The 2pσ level of FB¹³⁺ at R = 0.2 bohr

An electron in ℝ³ has H = −½Δ − 9/r_A − 5/r_B in atomic units, with A and B fixed 0.2 apart. In ξ = (r_A+r_B)/0.2 and η = (r_B−r_A)/0.2, 2pσ has axial angular momentum m = 0, no node in ξ and one node in η. We enclose the 2pσ eigenvalue E.

Bounds are rounded outwards (lower ones down, upper ones up). Gaps and percentages come from the printed numbers, unless stated otherwise.

At R = 0 the level is the 2p state of charge 14, at −49/2. 1sσ and 2pσ never cross, so at large R they end at −81/2 (n = 1 on A) and −25/2 (n = 1 on B), 2pσ with parabolic numbers n₁ = 0, n₂ = 0. The united-atom series −49/2 − 147R² estimates −30.4, without proof.

With E = −50p², 2r_Ar_B(H−E) splits into
X = −∂(ξ²−1)∂ + p²(ξ²−1) − 2.8ξ on ξ > 1 and Y = −∂(1−η²)∂ + p²(1−η²) − 0.8η on |η| < 1.
Let α be X's lowest eigenvalue, and β Y's second. Both grow with p, and they cancel at the p of 2pσ. So any p and λ with α ≥ λ ≥ −β prove E ≥ −50p², and the reverse inequalities prove the reverse.

For a lower bound take p = 0.765 and λ = −2.3, and put ν = 2.8/2p = 280/153 and x = 1.53(ξ−1). Expand in Laguerre functions, f = e^(−x/2) Σ cₖLₖ(x). X is the diagonal 3.06(k+1/2) − ν(ν−1) − 2.8, plus D†D with D = x d/dx + x/2 − 127/153. D†D is a sum of squares that link neighbouring k. Dropping the squares that reach k ≥ 2 can only lower X + 2.3. It leaves a diagonal tail ≥ 5.63 and this form, exact in the proof and rounded here:
−0.4891c₀² + 2.571c₁² + (0.8301c₀ + c₁)².
Gaussian elimination, here and below on the exact form, gives the pivots 0.200 (c₀), 0.125 (c₁). Each negative one counts an eigenvalue under λ, and with no negative pivot, α ≥ −2.3.

On series Σ (2l+1)uₗPₗ(η) of Legendre polynomials, Y − 2.3 has the form Σ [(2l+1)(l²+l−3.1)uₗ² + 0.8(l+1)(uₗ−uₗ₊₁)² + 0.585225(l+1)(l+2)(uₗ−uₗ₊₂)²/(2l+3)]. Dropping the squares that reach l ≥ 5 leaves a tail ≥ 26.9 and this symmetric 5×5 band matrix:
l | diagonal | to l+1 | to l+2 | pivot
0 | −1.910 | −0.8 | −0.3902 | −1.91
1 | −0.1977 | −1.6 | −0.7023 | 0.137
2 | 19.89 | −2.4 | −1.003 | 4.95
3 | 68.60 | −3.2 | – | 45.8
4 | 156.3 | – | – | 156
With one negative pivot, β ≥ 2.3 and E ≥ −50(0.765)² ≥ −29.27.

For an upper bound keep every square, but set the coefficients with k ≥ 2 or l ≥ 5 to zero, which can only raise α and β. At p = 0.76, λ = −2.31 and ν = 35/19, X + 2.31 gives
−0.5212c₀² + 2.519c₁² + (0.8421c₀ + c₁)² + (−0.1579c₁)²,
which is about −0.19 at (c₀, c₁) = (4, −1), so α < −2.31. Y − 2.31 gives Σ [(2l+1)(l²+l−3.11)uₗ² + 0.8(l+1)(uₗ−uₗ₊₁)² + 0.5776(l+1)(l+2)(uₗ−uₗ₊₂)²/(2l+3)]:
l | diagonal | to l+1 | to l+2 | pivot
0 | −1.925 | −0.8 | −0.3851 | −1.92
1 | −0.2369 | −1.6 | −0.6931 | 0.0956
2 | 19.83 | −2.4 | −0.9902 | −1.79
3 | 69.81 | −3.2 | – | 157
4 | 161.8 | – | – | 162
With 2 negative pivots, β < 2.31 and E < −28.88.

Keeping N Laguerre and L Legendre terms, and tuning p, gives these bounds on E. The spreads are the distances between the two bounds on α, and on β, at the true p.
N | L | α spread | β spread | lower | upper | gap/(−E) | time
0 | 0 | – | – | −53.8 | none | – | 5 ms
2 | 3 | 0.001 | 0.2 | −32.2 | −29.0 | 11% | 6 ms
2 | 5 | 0.001 | 7×10⁻⁵ | −29.101 | −29.083 | 0.062% | 7 ms
3 | 5 | 7×10⁻⁵ | 7×10⁻⁵ | −29.0911 | −29.0894 | 0.0058% | 6 ms
4 | 7 | 8×10⁻⁶ | 2×10⁻⁹ | −29.089839 | −29.089749 | 0.00031% | 6 ms
5 | 7 | 1×10⁻⁶ | 2×10⁻⁹ | −29.089796 | −29.089782 | 4.8×10⁻⁵% | 8 ms
6 | 7 | 2×10⁻⁷ | 2×10⁻⁹ | −29.0897895 | −29.0897869 | 8.9×10⁻⁶% | 8 ms
The first row, with no squares, solves 2p + 1.4/p − 1.96/p² = 1.6. With long cuts but one whole group of squares omitted, the bound is −42.5 without 0.8(1−η) (46% too low), −33.9 without D†D (17% too low) and −32.6 without p²(1−η²) (12% too low). The estimate −30.4 was 4.5% too low.

Uncertified, the eigenfunctions of X and Y for 2pσ have ⟨ξ⟩ = 2.011, ⟨ξ²⟩ = 4.880, ⟨η⟩ = −0.175 and ⟨η²⟩ = 0.580. So ⟨1/r_A⟩ = 10(2.011 − 0.175)/(4.880 − 0.580) = 4.27, ⟨1/r_B⟩ = 10(2.011 + 0.175)/(4.880 − 0.580) = 5.08. Their unrounded values give ⟨−½Δ⟩ = 34.7 and, by the virial theorem, dE/dR = −28.

Changing the number of η nodes from 1, cuts that reach a gap of 0.01% before rounding give:
level | ξ, η nodes | p | N | L | E
1sσ | 0, 0 | 1.2 | 3 | 5 | [−66.278, −66.274]
2pσ | 0, 1 | 0.76 | 3 | 5 | [−29.092, −29.089]
3dσ | 0, 2 | 0.47 | 3 | 5 | [−11.164, −11.163]
4fσ | 0, 3 | 0.35 | 4 | 6 | [−6.1607, −6.1605]
5gσ | 0, 4 | 0.28 | 5 | 7 | [−3.9282, −3.9281]